Quantum free energy of scalar vibrations on a three-dimensional net with coordination 6 at T = 1/4

The infinite net has sites A and B in each cell (r₁,r₂,r₃). The bonds are A–B, A–B(0,1,0), A–B(0,0,−1), A–B(1,1,0), A–B(1,0,−1), A–B(0,1,−1) and their translates, where a bare letter means cell 0. Each site has one displacement u, with mass 2 on A and 1 on B. Bonds have energy ½κ(u − u′)², with κ = 1 on every bond. With ħ and Boltzmann's constant 1, bound W, the excess of the quantum over the classical free energy per mode.

Bounds are rounded outwards (lower ones down, upper ones up), and the gaps between them come from the printed numbers.

W is the mean of g = T ln(sinh y/y), y = 2√x, over the eigenvalues x = ω² of D, the matrix of force constants with each row divided by the mass of its site. As a sum of T ln(1 + x/ν²) over Matsubara frequencies ν, g(x) has derivatives of alternating sign. The absolute entries of D map the site weights (1, 2) to (9, 18), at most 9 times as much, so x ≤ 9.

Site A has six springs to mass 1, so Dᵢᵢ = 3 and (D²)ᵢᵢ = 3² + 6×1/2 = 12.
Site B has six springs to mass 2, so Dᵢᵢ = 6 and (D²)ᵢᵢ = 6² + 6×1/2 = 39.

For k = 0, 1, …, the moments mₖ = ⟨xᵏ⟩ begin 1, 9/2, 51/2, 162, 1087, 30033/4, 211449/4, 1512081/4. The means of (9 − x)xᵏ begin 9/2, 15, 135/2, 371, 9099/4, 14712.

A Gauss, Radau or Lobatto rule replaces the spectrum by a few weighted nodes with the same moments up to order K, fixing none, one or both ends of x's range as nodes. The others are the roots of a polynomial that is orthogonal under the weight which vanishes at those ends. The rule integrates a Hermite interpolant of g, whose remainder has one sign, so rules with a node at 0 give lower bounds and the others upper bounds.
K = 1: Lobatto gives (1/2) g(0) + (1/2) g(9), so W ≥ 0.439.
   Gauss gives g(9/2), so W ≤ 0.527.
K = 2: Radau gives (7/34) g(0) + (27/34) g(17/3), so W ≥ 0.497.
   Radau gives (27/34) g(10/3) + (7/34) g(9) ≈ 0.330 + 0.181, so W ≤ 0.511.
K = 3: Lobatto gives (7/54) g(0) + (20/27) g(9/2) + (7/54) g(9) ≈ 0 + 0.3896 + 0.1139, so W ≥ 0.5035.
   Gauss, from the roots of x² − 9x + 15, gives 0.5000 g((9 − √21)/2) + 0.5000 g((9 + √21)/2) ≈ 0.1484 + 0.3585, so W ≤ 0.5069.
K = 4: Radau, from the roots of 105x² − 1014x + 1966, gives (161/3932) g(0) + 0.510063 g(2.68584) + 0.448991 g(6.97130) ≈ 0 + 0.178011 + 0.328148, so W ≥ 0.50615.
   Radau, from the roots of 105x² − 876x + 1345, gives 0.44899 g(2.0287) + 0.51006 g(6.3142) + (161/3932) g(9) ≈ 0.12407 + 0.34657 + 0.03598, so W ≤ 0.50662.
K = 5: Lobatto, from the roots of 30x² − 270x + 473, gives (23/946) g(0) + 0.47569 g(2.3826) + 0.475687 g(6.61739) + (23/946) g(9) ≈ 0 + 0.150396 + 0.334608 + 0.021365, so W ≥ 0.50636.
   Gauss, from the roots of 42x³ − 567x² + 2239x − 2421, gives 0.3528000 g(1.772276) + (184/625) g(9/2) + 0.352800 g(7.22772) ≈ 0.086897 + 0.154862 + 0.264742, so W ≤ 0.50651.
K = 6: Radau, from the roots of 111366x³ − 1781106x² + 8618319x − 11618401, gives 0.01832 g(0) + 0.4490517 g(2.239376) + 0.3666035 g(6.037211) + 0.1660225 g(7.716679) ≈ 0 + 0.1348276 + 0.2409344 + 0.1306506, so W ≥ 0.506412.
   Radau, from the roots of 111366x³ − 1225776x² + 3620349x − 2862698, gives 0.1660225 g(1.283321) + 0.36660348 g(2.96279) + 0.44905171 g(6.760624) + 0.018322358 g(9) ≈ 0.0308732 + 0.1385915 + 0.3208876 + 0.0161012, so W ≤ 0.506454.

Gaps are relative to the last row's midpoint, W ≈ 0.506, and K = 9 is skipped.
K | W ≥ | W ≤ | gap/W
6 | 0.506412 | 0.506454 | 0.0083%
7 | 0.506426 | 0.506440 | 0.0028%
8 | 0.5064345 | 0.5064376 | 0.00061%
10 | 0.50643610 | 0.50643643 | 6.5×10⁻⁵%
These rules and 16 exact moments took 0.07 s. The Wigner–Kirkwood series begins 3/4 − 17/30 + 32/35 − 8696/4725 ≈ −0.7428, with growing terms from the second on. At K = 8, knowing only x ≤ 18 gives W ≤ 0.5064384, and having no ceiling W ≤ 0.5064393, which multiply the gap by 1.3 and 1.5.

Doubling the mass of every A changes the moments to 1, 15/4, 165/8, 2025/16, 25517/32, …, and K = 10 then gives 0.42628611 ≤ W′ ≤ 0.42628619. The reduced isotopic partition-function ratio r per A has ln r = 2(W − W′)/T, so 0.6411992 ≤ ln r ≤ 0.6412026, where Bigeleisen and Mayer's first-order formula gives 1.00.